Forces and potentials from energy bounds for ¹Σg⁺, ³Σu⁺ and ¹Σu⁺ in BeH₄⁶⁺ (line, R = 1.5 bohr)

Two electrons move in the continuum around fixed nuclei: H(1), H(2), Be, H(3) and H(4) lie on a line in that order, with spacing R, where R = 1.5. In atomic units Ĥ = h₁ + h₂ + 1/r₁₂, with h = −∇²/2 − 1/r_H(1) − 1/r_H(2) − 4/r_Be − 1/r_H(3) − 1/r_H(4). Energies omit the nuclear repulsion, 2·1/1.5 + 2·4/1.5 + 1/3 + 2·4/3 + 2·1/4.5 + 1/6 ≈ 10.278. The point group is D∞h, of whose rotations about the z axis only multiples of 45° are used to sort the states. In each of the sectors ¹Σg⁺ (totally symmetric), ³Σu⁺ (transforming like z) and ¹Σu⁺, the levels are E₀ ≤ E₁ ≤ …, with each multiplet counted once. What does an enclosure of E₀ prove about the exact state?

Bounds are rounded outwards (lower ones and ρ down, upper ones up), and the factor 2λ + 2c − s is rounded up. Relative widths come from the printed numbers.

Certified lower bounds on the levels of h include −10.006 (1σg), −4.376 (1σu), −4.113 (2σg), −3.025 (3σg), −2.908 (2σu) and −1.992 (3σu). Their sums bound the levels of Ĥ, as the repulsion is positive. Bazley's projection, 1/r₁₂ ≥ (Q r₁₂ Q)⁻¹ with Q spanned by the pairs of 46 orbitals, restores part of it:

sector | some low configurations without repulsion | Bazley's E₀ ≥ | Bazley's E₁ ≥
¹Σg⁺ | (1σg)² −20.012, 1σg 2σg −14.119, 1σg 3σg −13.031 | −17.865 | −13.321
³Σu⁺ | 1σg 1σu −14.382, 1σg 2σu −12.914, 1σg 3σu −11.998 | −13.572 | −12.396
¹Σu⁺ | 1σg 1σu −14.382, 1σg 2σu −12.914, 1σg 3σu −11.998 | −13.517 | −12.363

A normalized ψ of K correlated Gaussians has λ = ⟨Ĥ⟩ and r = (Ĥ − λ)ψ. Even with half its kinetic energy, h is certified to stay above −21. So with T the electrons' kinetic energy and any s > 0, Ĥ + c ≥ (T + s)/2 for c = 42 + s/2. Given ρ ≤ E₁ and μ ≥ ⟨r|(Ĥ + c)⁻¹|r⟩, the weighted Temple inequality bounds λ − E₀ by ε = μ(ρ + c)/(ρ − λ). Where Bazley's bound on E₀ is closer, ε is the distance to that. The part χ of ψ orthogonal to the exact state lies above ρ and has ⟨χ|Ĥ − E₀|χ⟩ ≤ ε, so ‖χ‖² ≤ b = ε/(ρ − λ) and ⟨χ|T|χ⟩ ≤ τ = 2ε + (2λ + 2c − s)b. By hydrogen's inequality ⟨χ|1/r|χ⟩ ≤ ‖χ‖‖∇χ‖, its 1/r₁₂ is at most √(bτ), and its Σ1/r over both electrons twice that. For an operator A ≥ 0, √⟨A⟩ obeys the triangle inequality, so the exact mean lies between the two values (√⟨ψ|A|ψ⟩ ± √⟨χ|A|χ⟩)², once the larger is divided by 1 − b. Each step is rounded outwards, with μ covering the rounding of λ, and each ± has one more unit in its last digit for the rounding of the root before it.

¹Σg⁺ has ρ = −13.321, s = 10 and c = 47. Some smaller bases give:

K | λ | μ | ε | b | τ | √(T in ψ) ± √τ | exact T
16 | −17.6577 | 0.00273 | 0.0213 | 0.00492 | 0.283 | 3.694 ± 0.533 | [9.9, 18.0]
32 | −17.65875 | 0.000232 | 0.00181 | 0.000418 | 0.0240 | 3.694 ± 0.156 | [12.5, 14.9]
64 | −17.6588367 | 1.04×10⁻⁵ | 0.0000808 | 1.87×10⁻⁵ | 0.00108 | 3.6936 ± 0.0330 | [13.39, 13.89]

At K = 128 (40 s), λ = −17.65884030 and μ = 8.91×10⁻⁷. Rounding up, ε = 0.00000692, b = 0.00000692/4.33784030 = 1.60×10⁻⁶, τ = 2·0.00000692 + 48.69·1.60×10⁻⁶ = 9.18×10⁻⁵ and √(bτ) = 1.22×10⁻⁵.

A | mean in ψ | its root ± √(bound in χ) | exact mean | relative width
T | 13.642531 | 3.69358 ± 0.00960 | [13.57, 13.72] | 1.1%
1/r₁₂ | 2.188620 | 1.47940 ± 0.00351 | [2.178, 2.200] | 1.0%
Σ1/r_H(1) | 0.667088 | 0.81675 ± 0.00495 | [0.659, 0.676] | 2.5%
Σ1/r_H(2) | 1.336690 | 1.15615 ± 0.00495 | [1.325, 1.349] | 1.8%
Σ1/r_Be | 7.370608 | 2.71489 ± 0.00495 | [7.343, 7.398] | 0.75%

³Σu⁺ has ρ = −12.396, s = 10 and c = 47. Some smaller bases give:

K | λ | μ | ε | b | τ | √(T in ψ) ± √τ | exact T
32 | −13.5577 | 0.00168 | 0.0143 | 0.0124 | 0.735 | 3.075 ± 0.859 | [4, 16]
64 | −13.55843 | 0.000167 | 0.00498 | 0.00429 | 0.255 | 3.075 ± 0.506 | [6.5, 12.9]
128 | −13.558499 | 1.16×10⁻⁵ | 0.000346 | 0.000298 | 0.0177 | 3.075 ± 0.135 | [8.6, 10.4]

At K = 256 (130 s), λ = −13.5585028 and μ = 1.96×10⁻⁶. Rounding up, ε = 0.0000584, b = 0.0000584/1.1625028 = 5.03×10⁻⁵, τ = 2·0.0000584 + 56.89·5.03×10⁻⁵ = 0.00298 and √(bτ) = 0.000388.

A | mean in ψ | its root ± √(bound in χ) | exact mean | relative width
T | 9.45285 | 3.0745 ± 0.0547 | [9.11, 9.80] | 7.3%
1/r₁₂ | 0.76258 | 0.8733 ± 0.0198 | [0.728, 0.798] | 9.2%
Σ1/r_H(1) | 0.74115 | 0.8609 ± 0.0280 | [0.693, 0.791] | 13%
Σ1/r_H(2) | 1.56629 | 1.2515 ± 0.0280 | [1.49, 1.64] | 9.6%
Σ1/r_Be | 4.78976 | 2.1886 ± 0.0280 | [4.66, 4.92] | 5.4%

¹Σu⁺ has ρ = −12.363, s = 10 and c = 47. Some smaller bases give:

K | λ | μ | ε | b | τ | √(T in ψ) ± √τ | exact T
32 | −13.4930 | 0.00209 | 0.0240 | 0.0213 | 1.27 | 3.08 ± 1.14 | [3, 19]
64 | −13.49388 | 0.000190 | 0.00582 | 0.00515 | 0.306 | 3.079 ± 0.555 | [6.3, 13.3]
128 | −13.493958 | 1.62×10⁻⁵ | 0.000497 | 0.000440 | 0.0261 | 3.079 ± 0.163 | [8.5, 10.6]

At K = 256 (130 s), λ = −13.4939639 and μ = 2.51×10⁻⁶. Rounding up, ε = 0.0000769, b = 0.0000769/1.1309639 = 6.80×10⁻⁵, τ = 2·0.0000769 + 57.02·6.80×10⁻⁵ = 0.00404 and √(bτ) = 0.000525.

A | mean in ψ | its root ± √(bound in χ) | exact mean | relative width
T | 9.48131 | 3.0792 ± 0.0637 | [9.09, 9.88] | 8.3%
1/r₁₂ | 0.78528 | 0.8862 ± 0.0231 | [0.744, 0.827] | 11%
Σ1/r_H(1) | 0.74951 | 0.8657 ± 0.0326 | [0.69, 0.81] | 16%
Σ1/r_H(2) | 1.56810 | 1.2522 ± 0.0326 | [1.48, 1.66] | 11%
Σ1/r_Be | 4.78133 | 2.1866 ± 0.0326 | [4.63, 4.93] | 6.3%

The total energy E is E₀ ∈ [λ − ε, λ] plus the centres' own [10.2777, 10.2778]. The virial theorem gives the force on a uniform stretch, −R dE/dR = E + ⟨T⟩:

state | E | E + ⟨T⟩ | dE/dR | the frame tends to
¹Σg⁺ | [−7.3812, −7.3810] | [6.1888, 6.3390] | [−4.23, −4.12] | expand
³Σu⁺ | [−3.2809, −3.2807] | [5.8291, 6.5193] | [−4.35, −3.88] | expand
¹Σu⁺ | [−3.2164, −3.2161] | [5.8736, 6.6639] | [−4.45, −3.91] | expand

The exact means are ordered (with overlapping ones in braces) as follows.
T: {¹Σu⁺, ³Σu⁺} < ¹Σg⁺
1/r₁₂: {³Σu⁺, ¹Σu⁺} < ¹Σg⁺
Σ1/r_H(1): ¹Σg⁺ < {¹Σu⁺, ³Σu⁺}
Σ1/r_H(2): ¹Σg⁺ < {¹Σu⁺, ³Σu⁺}
Σ1/r_Be: {¹Σu⁺, ³Σu⁺} < ¹Σg⁺